Lowest level of a decomino with free and hard walls

· · A ·
B C D E
F G H ·
I · J ·

In the union of these 10 unit squares, a particle has the energy ∫|∇ψ|² + ∮αψ², so that ∂ψ/∂n + αψ = 0 on the boundary. Here α = ∞ (hard, ψ = 0) along the right of A; and α = 0 (free, or Neumann) on every other wall. Bound the lowest eigenvalue λ, in the continuum. Which shared edges matter most to the lower bound?

Bounds are rounded outwards (lower ones down, upper ones up). Gaps and losses come from the printed bounds.

Along a straight run of squares, the energy per unit probability is at least the lowest level of an interval with the same length and end coefficients.

direction | runs | length | α at the ends | level ≥
along x | A | 1 | 0, ∞ | 2.4674
along x | BCDE | 4 | 0, 0 | 0
along x | FGH | 3 | 0, 0 | 0
along x | I, J | 1 | 0, 0 | 0
along y | ADHJ | 4 | 0, 0 | 0
along y | BFI | 3 | 0, 0 | 0
along y | CG | 2 | 0, 0 | 0
along y | E | 1 | 0, 0 | 0

No square's two runs are cheaper than B's, so slicing gives only λ ≥ 0.

From above, try a piecewise bilinear ψ with these corner values:

 ·  ·  2  0  ·
17 16  8  0  6
18 16 13  9  4
19 18 15 15  ·
20 20 16 16  ·

Summed over A to J, ∫|∇ψ|² = (240 + 16 + 244 + 526 + 196 + 28 + 78 + 136 + 16 + 6)/6 = 743/3 and ∫ψ² = (336 + 10108 + 6436 + 2284 + 880 + 11356 + 8688 + 6148 + 13348 + 8652)/36 = 17059/9. So λ ≤ 2229/17059 ≤ 0.1307.

Hersch's method gives each shared edge its own number p, and adds p∫ψ² over that edge to the energy on one side and −p∫ψ² on the other, which changes nothing in total. Each square then separates into intervals with these Robin coefficients at their ends (α at walls), and λ is at least the lowest square's level. The table gives each interval's two coefficients and its ground state, with rounded constants and coordinates measured within the square, and adds up the exact levels, each rounded down.

square | x ends: ground state | y ends: ground state | level ≥
A | (0, ∞): cos(πx/2) | (−1.41, 0): cosh(1.54(1−y)) | 2.4674 − 2.3857 = 0.0817
B | (0, 0.12): cos(0.340x) | (−0.04, 0): cosh(0.201(1−y)) | 0.1153 − 0.0406 = 0.0747
C | (−0.12, 0.41): cos(0.468x + 0.25) | (−0.14, 0): cosh(0.383(1−y)) | 0.2192 − 0.1468 = 0.0724
D | (−0.41, −0.07): cosh(0.731(1−x) − 0.096) | (−0.23, 1.41): sin(0.779(1−y) + 0.50) | −0.5339 + 0.6067 = 0.0728
E | (0.07, 0): cos(0.262(1−x)) | (0, 0): 1 | 0.0683
F | (0, 0.11): cos(0.326x) | (−0.07, 0.04): cosh(0.182(1−y) + 0.22) | 0.1060 − 0.0332 = 0.0728
G | (−0.11, 0.06): cosh(0.240(1−x) + 0.26) | (0, 0.14): cos(0.366y) | −0.0576 + 0.1337 = 0.0761
H | (−0.06, 0): cosh(0.247(1−x)) | (−0.07, 0.23): cos(0.370y + 0.19) | −0.0613 + 0.1365 = 0.0752
I | (0, 0): 1 | (0, 0.07): cos(0.262y) | 0.0683
J | (0, 0): 1 | (0, 0.07): cos(0.262y) | 0.0683

Hence λ ≥ 0.0683, set by E, I and J. Subdividing tightens this. Each row below uses the optimal p on its grid for the lower bound, and Rayleigh–Ritz with piecewise biquadratic functions for the upper one. Graded parts grow as 1:3:5:… from both ends.

parts per side | numbers p | functions | lower | upper | gap/upper | time
1 | 11 | 56 | 0.0723 | 0.1115 | 35% | 8 ms
2 equal | 62 | 192 | 0.0811 | 0.1063 | 24% | 20 ms
4 graded | 284 | 704 | 0.0906 | 0.1017 | 11% | 40 ms
8 graded | 1208 | 2688 | 0.0952 | 0.0999 | 4.7% | 0.1 s
16 graded | 4976 | 10496 | 0.0972 | 0.0992 | 2.0% | 0.5 s

The undivided squares give 0.0723 with optimal p. Here one edge at a time is held at p = 0, a plain Neumann cut, and the others are re-optimized.

edge | size of its best p | λ ≥ | loss
A–D | 1.41 | 0 | 0.0723
D–E or F–I or H–J | 0.07 | 0 | 0.0723
C–D | 0.40 | 0.0498 | 0.0225
D–H | 0.24 | 0.0608 | 0.0115
F–G | 0.11 | 0.0676 | 0.0047
B–C | 0.12 | 0.0678 | 0.0045
C–G | 0.14 | 0.0693 | 0.0030
G–H | 0.06 | 0.0710 | 0.0013
B–F | 0.04 | 0.0716 | 0.0007